A moment bootstrap for the Hubbard model on the simple cubic lattice at n = 3/4

Spin-½ electrons move on an infinite three-dimensional lattice. The bond vectors, in the lattice basis, are (1,0,0), (0,1,0), (0,0,1). Each site has six bonds.

  H = −Σ_bonds t T_ij + Σ_sites U d_i,

with T_ij = Σ_σ (c†_iσ c_jσ + h.c.), n_i = n_i↑ + n_i↓ and d_i = n_i↑ n_i↓. Here t = 1 and U = 5. There are n = 3/4 electrons per site, and e is the ground-state energy per site. Which families of operators raise the lower bound on e most?

Bounds on e are rounded outwards (lower ones down, upper ones up). Gaps and percentages come from the rounded bounds.

For any operators O_a, the matrix ⟨O_a† O_b⟩ is positive semidefinite. The expectation values (moments) of a ground state averaged over the symmetries of H obey this. So the least energy of all symmetric moments that do, and that have the given density, is a lower bound, which a sum of squares certifies. Sites are named by position, so 100 is the site at (1,0,0). The equation of motion
  [c↑(111), H] = −[c↑(011) + c↑(101) + c↑(110) + c↑(112) + c↑(121) + c↑(211)] + 5 n↓(111) c↑(111)
suggests which O to try.

Positive density matrices on single bonds, kept throughout, give e ≥ −3.9395. At that optimum the amplitudes g = ⟨c†_i↑ c_j↑⟩ around a site have Σg² = 6 × 0.3697² ≈ 0.820, above Pauli's limit ⟨n↑⟩(1 − ⟨n↑⟩) = 0.375 × 0.625 ≈ 0.234. Operators are taken from windows: those of radius 0 to 2, counted in bonds, around the sites 000 001 hold 2, 12 and 38 sites. Taking as O every c_i and c†_i in the largest window gives −2.0547. That optimum has Σg² = 6 × 0.172² ≈ 0.178. The site is empty, spin up, spin down or doubly occupied with probabilities 0.25224, 0.37276, 0.37276 and 0.00224, for which Cauchy–Schwarz allows 0.37276(√0.25224 + √0.00224)² ≈ 0.113, so no state has these moments. Adding b_iσ = (2n_i,−σ − 1)c_iσ gives −1.6468. With windows of radius 0, 1 and 2 this bound is −3.9395, −1.7830 and −1.6468.

Upper bounds come from trial states. Uncorrelated sites, filled at random so as to minimize just the on-site terms, have energy 0. A Hartree–Fock state in a tripled cell (local spins up to 0.18, hardly any net spin, densities that differ by up to 0.06 on equivalent sites) gives e ≤ −1.1931. Separate rods holding 2/3 of the bonds, in matrix-product states of bond dimension 50, give e ≤ −0.9901. A gap is the distance from a lower bound to −1.1931, relative to the energy 1.1931 gained over the uncorrelated sites.

Each round now tries every remaining family and keeps the best. One-site operators fill the window of radius 2, and the others that of radius 1, which has 15 bonds. Here a pair i, j is a bond; l is two bonds from i; ñ_i = n_i − 1; S is the spin. Adjoints and all spin components are included. The 4-site ρ is the density matrix of the sites 000 001 010 011. A ground state also has ⟨[H, O]⟩ = 0, which is tried for number-conserving O of low degree whose equation needs no new moments. Each entry is the rise of the rounded lower bound, in percent of the distance 0.4537 from −1.6468 to the upper bound, and 0 stands for anything under 0.05.
family | new moments at first | round 1 | round 2 | round 3 | round 4 | round 5 | round 6
{n_i, n_i², S_i, c†_i c_j} | 125 | 0 | 0 | 0 | 0 | 0 | 0
{c_i c_i, c_i c_j} | 44 | 0 | 0 | 0 | 0 | 0 | 0
ñ_i c_j | 75 | 2.7 | 1.7 | kept | kept | kept | kept
S_i c_j | 93 | 6.8 | kept | kept | kept | kept | kept
c†_i c_j c_j | 75 | 0.2 | 0.1 | 0.2 | kept | kept | kept
ñ_i ñ_j | 11 | 0 | 0 | 0 | 0 | 0 | 0
{c†_i b_j, b†_i b_j} | 175 | 0 | 0 | 0 | 0 | 0 | 0
S_i b_j | 93 | 1.6 | 0.2 | 0.2 | 0.2 | 0.2 | kept
ñ_i c_l | 178 | 0 | 0.2 | 0.1 | 0.2 | 0.1 | 0.1
4-site ρ | 162 | 0 | 0 | 0 | 0 | 0.1 | 0.1
⟨[H, O]⟩ = 0 | 0 | no equations | no equations | no equations | 0.8 | kept | kept
Once c†_i c_j c_j is in, the gain from ⟨[H, O]⟩ = 0 grows from 0% to 0.8%. Most of what S_i b_j offered in round 1 is also supplied by S_i c_j.

In the ladder each row adds to those above it. The last columns are some uncertified means at one optimum. Sums and limits use their unrounded values.
added | moments | largest matrix | seconds for this solve alone | lower bound | gap | d_i | T_ij | S_i·S_j | Σg² | its Cauchy–Schwarz limit
bonds only | 10 | 4 | <0.1 | −3.9395 | 230% | 0.100 | 1.479 | −0.226 | 0.820 | 0.226
c_i | 24 | 38 | <0.1 | −2.0547 | 72% | 0.002 | 0.689 | −0.372 | 0.178 | 0.113
b_i | 52 | 76 | 0.1 | −1.6468 | 38% | 0.044 | 0.622 | −0.172 | 0.145 | 0.187
S_i c_j | 145 | 106 | 0.3 | −1.6161 | 35% | 0.056 | 0.631 | −0.079 | 0.149 | 0.199
ñ_i c_j | 246 | 136 | 1 | −1.6082 | 35% | 0.058 | 0.633 | −0.087 | 0.150 | 0.201
c†_i c_j c_j | 372 | 166 | 2 | −1.6072 | 35% | 0.059 | 0.633 | −0.082 | 0.150 | 0.201
⟨[H, O]⟩ = 0 | 372 | 166 | 2 | −1.6037 | 34% | 0.064 | 0.641 | −0.083 | 0.154 | 0.206
S_i b_j | 566 | 196 | 5 | −1.6027 | 34% | 0.064 | 0.641 | −0.080 | 0.154 | 0.206
4-site ρ | 675 | 196 | 5 | −1.6021 | 34% | 0.064 | 0.641 | −0.078 | 0.154 | 0.206
all the others at once | 1499 | 256 | 27 | −1.6013 | 34% | 0.064 | 0.641 | −0.076 | 0.154 | 0.206
A spin with six neighbours has Σ_j S_i·S_j ≥ −2. In the row 'c_i', a site holds a spin with probability 0.746, which allows −1.492, yet the sum is −2.230. The later rows respect this to 0.01.

From the bound −1.6021 after round 6, leaving out c_i costs 0.2970; b_i costs 0.1443; S_i c_j costs 0.0293; ñ_i c_j costs 0.0115; c†_i c_j c_j costs 0.0049; ⟨[H, O]⟩ = 0 costs 0.0038; S_i b_j costs 0.0011; 4-site ρ costs 0.0006.

The gap 0.4082 of the best bound splits among the terms of H by the difference of their uncertified means:
term | coefficient per site | mean in the bound | in the best trial state | part of the gap
d_i | 5 | 0.0641 | 0.1223 | 0.291
T_ij | −3 | 0.6406 | 0.6016 | 0.117

Result: −1.6013 ≤ e ≤ −1.1931, a gap of 34%.